Casimir bounds for spins 1/2 and 1 on an elongated hexagonal pyramid

Sites 1…12 have spin s = 1/2; site 13 has spin s = 1. H = Σ J Sᵢ·Sⱼ over 24 bonds:
J = 4 on 1–13, 2–13, 3–13, 4–13, 5–13, 6–13
J = 1 on the path 1–2–…–6, the path 7–8–…–12, 1–6, 1–7, 2–8, 3–9, 4–10, 5–11, 6–12, 7–12
Bound E₀, the lowest of its 12,288 energies, by splitting H into solvable pieces.

Bounds are rounded outwards (lower ones down, upper ones up). Gaps, the slack and its shares come from the printed numbers.

If H is a sum of pieces, E₀ is at least the sum of their lowest eigenvalues. S(A) sums the spins on the sites A, so S(A)² = Σ s(s+1) + 2Σ Sᵢ·Sⱼ. Two such spins of sizes a and b, coupled to c (written a ⊗ b → c), have S(A)·S(B) = [c(c+1) − a(a+1) − b(b+1)]/2. Images are under the 12 symmetries generated by (2 6)(3 5)(8 12)(9 11) and (1 2 3 4 5 6)(7 8 9 10 11 12).

Minimizing each bond, E₀ ≥ −18×(1/2)×(1/2 + 1) − 6×4×(1/2)×(1 + 1) = −37.5. That would need S₁₃·S(1…6) = −6×1 = −6, below its minimum −4.

A star is a site with some of its neighbours. A linear program shares the couplings among stars:
  3.5 S₁₃·S(1…6) ≥ −3.5×1×(3 + 1) = −14
  0.5 S₁·S(2,6,7,13) ≥ −0.5×(1/2)×(5/2 + 1) = −0.875 [6 images]
  0.5 S₇·S(1,8,12) ≥ −0.5×(1/2)×(3/2 + 1) = −0.625 [6 images]
Pairs in several pieces get their full J: 2×0.5 = 1 on 1–2, 1–7, 7–8; 3.5 + 0.5 = 4 on 1–13 (and pairs equivalent by symmetry). So E₀ ≥ −14 − 6×0.875 − 6×0.625 = −23. Triangles such as S(1,2,13)² gain nothing. Bicliques such as S(1,3)·S(2,13) gain nothing.

S(A)², S(B)² and S(A)·S(B) commute, so mixed pieces are solvable too, bonded or not:
  4 S₁₃·S(1…6) + (2/3) S(1…6)² is least at 1 ⊗ 3 → 2: 4×(−4) + (2/3)×12 = −8
  −(1/6) S(1,2)·S(3,4,5) + (1/20) S(1,2)² + (1/20) S(3,4,5)² is least at 1 ⊗ 3/2 → 5/2: −(1/6)×(3/2) + (1/20)×2 + (1/20)×(15/4) = 3/80 [12 images]
  −(3/10) S(1,3)·S(2,8) − (4/15) S(1,3)² + (3/20) S(2,8)² is least at 1 ⊗ 1 → 2: −(3/10)×1 − (4/15)×2 + (3/20)×2 = −8/15 [6 images]
  (1/5) S(1,7)·S(8,12) + (1/5) S(1,7)² − (1/20) S(8,12)² is least at 1 ⊗ 1 → 0: (1/5)×(−2) + (1/5)×2 − (1/20)×2 = −1/10 [6 images]
  (3/10) S₇·S(1,8,12) + (1/20) S(1,8,12)² is least at 1/2 ⊗ 3/2 → 1: (3/10)×(−5/4) + (1/20)×(15/4) = −3/16 [6 images]
Pairs in several pieces get their full J: 4/3 + 6×1/10 − 2×1/6 − 2×3/10 = 1 on 1–2; 4/3 + 2×1/10 − 6×1/6 − 8/15 = 0 on 1–3; 4/3 − 8×1/6 = 0 on 1–4; 2/5 + 2×3/10 = 1 on 1–7; 1/5 + 1/10 − 3/10 = 0 on 1–8; 2×3/10 + 2×1/5 = 1 on 7–8; 1/10 − 1/10 = 0 on 7–9 (and pairs equivalent by symmetry). Subtract the squares' s(s+1) terms, (83/10)×(3/4) = 249/40. So E₀ ≥ −8 + 12×3/80 − 6×8/15 − 6×1/10 − 6×3/16 − 249/40 = −187/10.

Any state's mean energy bounds E₀ from above. A collinear state with 7, 9, 11, 13 down frustrates 1–2, 1–6, 2–3, 2–8, 3–4, 4–5, 4–10, 5–6, 6–12 and gives −6×2 − 9×0.25 + 9×0.25 = −12. In a coupled state Sᵢ acts as gᵢS(A) (projection theorem), with g = 1 at first. Joining A to B adds the energy K times the product S(A)·S(B), where K = Σ J gᵢgⱼ over the bonds between them:
  Align S(1…6) to 3: g = 1/6, inner bonds 6×1×0.25 = 1.5.
  Align S(7,9) to 1: g = 1/2.
  Align S(10,12) to 1: g = 1/2.
  S(7,9) with S₈, 1 ⊗ 1/2 → 1/2: product (0.75 − 2 − 0.75)/2 = −1, K = 2×1×(1/2) = 1, energy −1; g scales by (2 − 1)/0.75 = 4/3 and −1/3.
  S(7,8,9) with S(10,12), 1/2 ⊗ 1 → 1/2: product (0.75 − 0.75 − 2)/2 = −1, K = 2×1×(1/2)×(2/3) = 2/3, energy −2/3; g scales by (0.75 − 1)/0.75 = −1/3 and 4/3.
  S(7,8,9,10,12) with S₁₁, 1/2 ⊗ 1/2 → 0: product (0 − 0.75 − 0.75)/2 = −0.75, K = 2×1×(2/3) = 4/3, energy −1.
  S(1…6) with S₁₃, 3 ⊗ 1 → 2: product (6 − 12 − 2)/2 = −4, K = 6×4×(1/6) = 4, energy −16.
So E₀ ≤ 1.5 − 2×1 − 2/3 − 16 = −103/6, with S = 2 carried by S(1…6,13).

method | certified E₀ | relative gap to −17.652
24 bonds | ≥ −37.500 | 112%
+ 147 stars | ≥ −23.000 | 30%
+ 6 triangles | ≥ −23.000 | 30%
+ 12 bicliques | ≥ −23.000 | 30%
31 pieces as above | ≥ −18.700 | 5.9%
best mixed pieces found on pairs, ≤ 6 connected sites, stars or bicliques (0.1 s) | ≥ −18.657 | 5.7%
SDP, ⟨O†O⟩ ≥ 0 for O linear in the spins (12 moments, <0.1 s) | ≥ −30.678 | 74%
SDP, O quadratic (234 moments, 0.3 s) | ≥ −17.927 | 1.6%
collinear | ≤ −12.000 | 32%
coupled | ≤ −17.166 | 2.8%
diagonalization (blocks ≤ 726, 0.5 s) | −17.653 to −17.652 | 0

Uncertified ⟨Sᵢ·Sⱼ⟩, averaged over images, in the ground state (coupled state in brackets): 0.207 (0.250) on 1–2, −0.217 (0.000) on 1–7, −0.643 (−0.667) on 1–13, −0.360 (−0.444) on 7–8. The last split's slack, −17.652 + 18.7 = 1.048, divides among its pieces by how far their means in that state (from unrounded correlations) exceed their minima:
piece | mean | minimum | share with images
0.2 S(1,7)·S(8,12) + 0.2 S(1,7)² − 0.05 S(8,12)² | −0.0294 | −0.1 | 40%
−0.3 S(1,3)·S(2,8) − (4/15) S(1,3)² + 0.15 S(2,8)² | −0.4874 | −8/15 | 26%
0.3 S₇·S(1,8,12) + 0.05 S(1,8,12)² | −0.1524 | −0.1875 | 20%
−(1/6) S(1,2)·S(3,4,5) + 0.05 S(1,2)² + 0.05 S(3,4,5)² | 0.0477 | 0.0375 | 12%
4 S₁₃·S(1…6) + (2/3) S(1…6)² | −7.985 | −8 | 1%
Rounding makes the shares total 99%.

Diagonalization finds S = 1 for the ground state, not the coupled state's 2. It puts other total spins, led by 2, above −17.494, so at least 0.158 higher.